Checking a proposed bound for the Ising model in a tilted field on an open chain of three sites

Each site has a spin ½ with Pauli matrices X, Y, Z, and a string is a product of these. A bound on the lowest eigenvalue E₀ is claimed by adding the numbered lines. Is the proof sound, and is the claim true?
  (a) H = 2Z₁Z₂ + 2Z₂Z₃ − 5X₁ − 3X₂ − 5X₃ − Z₁ − 2Z₂ − Z₃
    (1) 2Z₁Z₂ − Z₁ − 2Z₂ ≥ −3, as the strings commute, and their product keeps the three terms from all being negative
    (2) −5X₁ ≥ −5
    (3) −3X₂ + 2Z₂Z₃ ≥ −3, as when one string is ±1 the rest have mean 0
    (4) −5X₃ − Z₃ ≥ −5, as when one string is ±1 the rest have mean 0
    Claim: E₀ ≥ −16
  (b) H = −2Z₁Z₂ − 2Z₂Z₃ − 4X₁ − 4X₂ − 4X₃ − Z₁ − 2Z₂ − Z₃
    (1) −4X₁ − 2Z₁Z₂ ≥ −4, as when one string is ±1 the rest have mean 0
    (2) −Z₁ ≥ −1
    (3) −4X₂ − 2Z₂ ≥ −2√5, as these anticommute
    (4) −4X₃ − 2Z₂Z₃ ≥ −2√5, as these anticommute
    (5) −Z₃ ≥ −1
    Claim: E₀ ≥ −6 − 4√5
  (c) H = −Z₁Z₂ − Z₂Z₃ − 5X₁ − 4X₂ − 5X₃ − Z₁ − Z₂ − Z₃
    (1) −5X₁ − Z₁ − Z₁Z₂ ≥ −3√3, as these anticommute
    (2) −4X₂ − Z₂ ≥ −√17, as these anticommute
    (3) −5X₃ − Z₃ ≥ −√26, as these anticommute
    (4) −Z₂Z₃ ≥ −1
    Claim: E₀ ≥ −1 − 3√3 − √17 − √26

Proved bounds are rounded outwards (lower ones down, upper ones up). Percentages come from the rounded numbers as printed.

(a) Line by line:
(1) (Z₁Z₂)(−Z₁) = −Z₂, so when the first two terms are negative the third is positive. The cheapest term to give up leaves −3.
(2) (−5X₁)² = 25, so the minimum is −5.
(3) (−3X₂ + 2Z₂Z₃)² = 13, so the minimum is −√13, not −3. It is reached where no one string is ±1.
(4) (−5X₃ − Z₃)² = 26, so the minimum is −√26, not −5. It is reached where no one string is ±1.
The left sides add up to H. With lines (3) and (4) corrected, the argument proves only E₀ ≥ −3 − 5 − √13 − √26 = −8 − √13 − √26 ≥ −16.7046, against the claimed −16.

For an upper bound, take the state (unnormalized, with Z = 1 on ↑):
  5|↑↑↑⟩ + 5|↑↑↓⟩ + 5|↑↓↑⟩ + 3|↑↓↓⟩ + 5|↓↑↑⟩ + 6|↓↑↓⟩ + 3|↓↓↑⟩ + 2|↓↓↓⟩ on sites 1, 2 and 3, with ⟨X₁⟩ = ⟨X₃⟩ = 76/79, ⟨Z₁⟩ = ⟨Z₃⟩ = 5/79, ⟨X₂⟩ = 67/79, ⟨Z₂⟩ = 32/79, ⟨Z₁Z₂⟩ = ⟨Z₂Z₃⟩ = −16/79
This gives ⟨H⟩ = 2·(−16/79) + 2·(−16/79) − 5·(76/79) − 3·(67/79) − 5·(76/79) − 5/79 − 2·(32/79) − 5/79 = −1099/79 ≤ −13.9113. That does not contradict the claim.

On any set of mutually anticommuting strings P, Σ⟨P⟩² ≤ 1, because the operator Σ⟨P⟩P has the mean Σ⟨P⟩² and squares to that same number. These inequalities can be added with weights. The weighted sets
  1 × {X₁, Z₁}
  2 × {X₂, Z₂}
  2 × {Z₁Z₂, X₁}
  1 × {X₃, Z₃}
  2 × {Z₂Z₃, X₃}
add up to 2⟨Z₁Z₂⟩² + 2⟨Z₂Z₃⟩² + 3⟨X₁⟩² + 2⟨X₂⟩² + 3⟨X₃⟩² + ⟨Z₁⟩² + 2⟨Z₂⟩² + ⟨Z₃⟩² ≤ 8. By Cauchy–Schwarz, with each squared coupling divided by its coefficient in that sum,
  ⟨H⟩² ≤ 8·(4/2 + 4/2 + 25/3 + 9/2 + 25/3 + 1 + 4/2 + 1) = 700/3,
so E₀ ≥ −10√21/3 ≥ −15.2753. The claim is true, though its proof was not sound.

Hence −15.2753 ≤ E₀ ≤ −13.9113, a gap of 9.8% of the trial energy's depth below the spectrum's mean (at 0). Numerically (uncertified) E₀ ≈ −13.9563, so the lower bound has 97% of the slack.

(b) Line by line:
(1) (−4X₁ − 2Z₁Z₂)² = 20, so the minimum is −2√5, not −4. It is reached where no one string is ±1.
(2) (−Z₁)² = 1, so the minimum is −1.
(3) (−4X₂ − 2Z₂)² = 20, so the minimum is −2√5.
(4) (−4X₃ − 2Z₂Z₃)² = 20, so the minimum is −2√5.
(5) (−Z₃)² = 1, so the minimum is −1.
The left sides add up to H. With line (1) corrected, the argument proves only E₀ ≥ −2√5 − 1 − 2√5 − 2√5 − 1 = −2 − 6√5 ≥ −15.4165, against the claimed −6 − 4√5 ≈ −14.9443.

For an upper bound, take the state:
  7|↑↑↑⟩ + 4|↑↑↓⟩ + 2|↑↓↑⟩ + 2|↑↓↓⟩ + 4|↓↑↑⟩ + 2|↓↑↓⟩ + 2|↓↓↑⟩ + 2|↓↓↓⟩ on sites 1, 2 and 3, with ⟨X₁⟩ = ⟨X₃⟩ = 88/101, ⟨Z₁⟩ = ⟨Z₃⟩ = ⟨Z₁Z₂⟩ = ⟨Z₂Z₃⟩ = 45/101, ⟨X₂⟩ = 68/101, ⟨Z₂⟩ = 69/101
This gives ⟨H⟩ = −2·(45/101) − 2·(45/101) − 4·(88/101) − 4·(68/101) − 4·(88/101) − 45/101 − 2·(69/101) − 45/101 = −1384/101 ≤ −13.7029. That does not contradict the claim.

The weighted sets
  3 × {X₁, Z₁}
  6 × {X₂, Z₂}
  5 × {Z₁Z₂, X₁}
  1 × {Z₁Z₂, X₂}
  3 × {X₃, Z₃}
  1 × {Z₂Z₃, X₂}
  5 × {Z₂Z₃, X₃}
add up to 6⟨Z₁Z₂⟩² + 6⟨Z₂Z₃⟩² + 8⟨X₁⟩² + 8⟨X₂⟩² + 8⟨X₃⟩² + 3⟨Z₁⟩² + 6⟨Z₂⟩² + 3⟨Z₃⟩² ≤ 24. By Cauchy–Schwarz,
  ⟨H⟩² ≤ 24·(4/6 + 4/6 + 16/8 + 16/8 + 16/8 + 1/3 + 4/6 + 1/3) = 208,
so E₀ ≥ −4√13 ≥ −14.4223. The claim is true, though its proof was not sound.

Hence −14.4223 ≤ E₀ ≤ −13.7029, a gap of 5.2% of the trial energy's depth below the spectrum's mean (at 0). Numerically E₀ ≈ −13.7697, so the lower bound has 91% of the slack.

(c) Line by line:
(1) Z₁ and Z₁Z₂ commute, and leave the cross term 2(−Z₁)(−Z₁Z₂) = 2Z₂. The square is 27 + 2Z₂, so the minimum is −√29, not −3√3.
(2) (−4X₂ − Z₂)² = 17, so the minimum is −√17.
(3) (−5X₃ − Z₃)² = 26, so the minimum is −√26.
(4) (−Z₂Z₃)² = 1, so the minimum is −1.
The left sides add up to H. With line (1) corrected, the argument proves only E₀ ≥ −√29 − √17 − √26 − 1 = −1 − √17 − √26 − √29 ≥ −15.6073, against the claimed −1 − 3√3 − √17 − √26 ≈ −15.4183.

For an upper bound, take these blocks side by side:
  5|↑↑⟩ + 3|↑↓⟩ + 4|↓↑⟩ + 3|↓↓⟩ on sites 1 and 2, with ⟨X₁⟩ = 58/59, ⟨Z₁⟩ = ⟨Z₁Z₂⟩ = 9/59, ⟨X₂⟩ = 54/59, ⟨Z₂⟩ = 23/59
  4|↑⟩ + 3|↓⟩ on site 3, with ⟨X₃⟩ = 24/25, ⟨Z₃⟩ = 7/25
A term's mean is the product of its parts' means in the blocks. This gives ⟨H⟩ = −9/59 − (23/59)·(7/25) − 5·(58/59) − 4·(54/59) − 5·(24/25) − 9/59 − 23/59 − 7/25 ≤ −14.4603. That does not contradict the claim.

The weighted sets
  4 × {X₁, Z₁}
  4 × {X₂, Z₂}
  3 × {Z₁Z₂, X₁}
  1 × {Z₁Z₂, X₂}
  4 × {X₃, Z₃}
  1 × {Z₂Z₃, X₂}
  3 × {Z₂Z₃, X₃}
add up to 4⟨Z₁Z₂⟩² + 4⟨Z₂Z₃⟩² + 7⟨X₁⟩² + 6⟨X₂⟩² + 7⟨X₃⟩² + 4⟨Z₁⟩² + 4⟨Z₂⟩² + 4⟨Z₃⟩² ≤ 20. By Cauchy–Schwarz,
  ⟨H⟩² ≤ 20·(1/4 + 1/4 + 25/7 + 16/6 + 25/7 + 1/4 + 1/4 + 1/4) = 4645/21,
so E₀ ≥ −14.8725. The claim is true, though its proof was not sound.

Hence −14.8725 ≤ E₀ ≤ −14.4603, a gap of 2.9% of the trial energy's depth below the spectrum's mean (at 0). Numerically E₀ ≈ −14.5437, so the lower bound has 80% of the slack.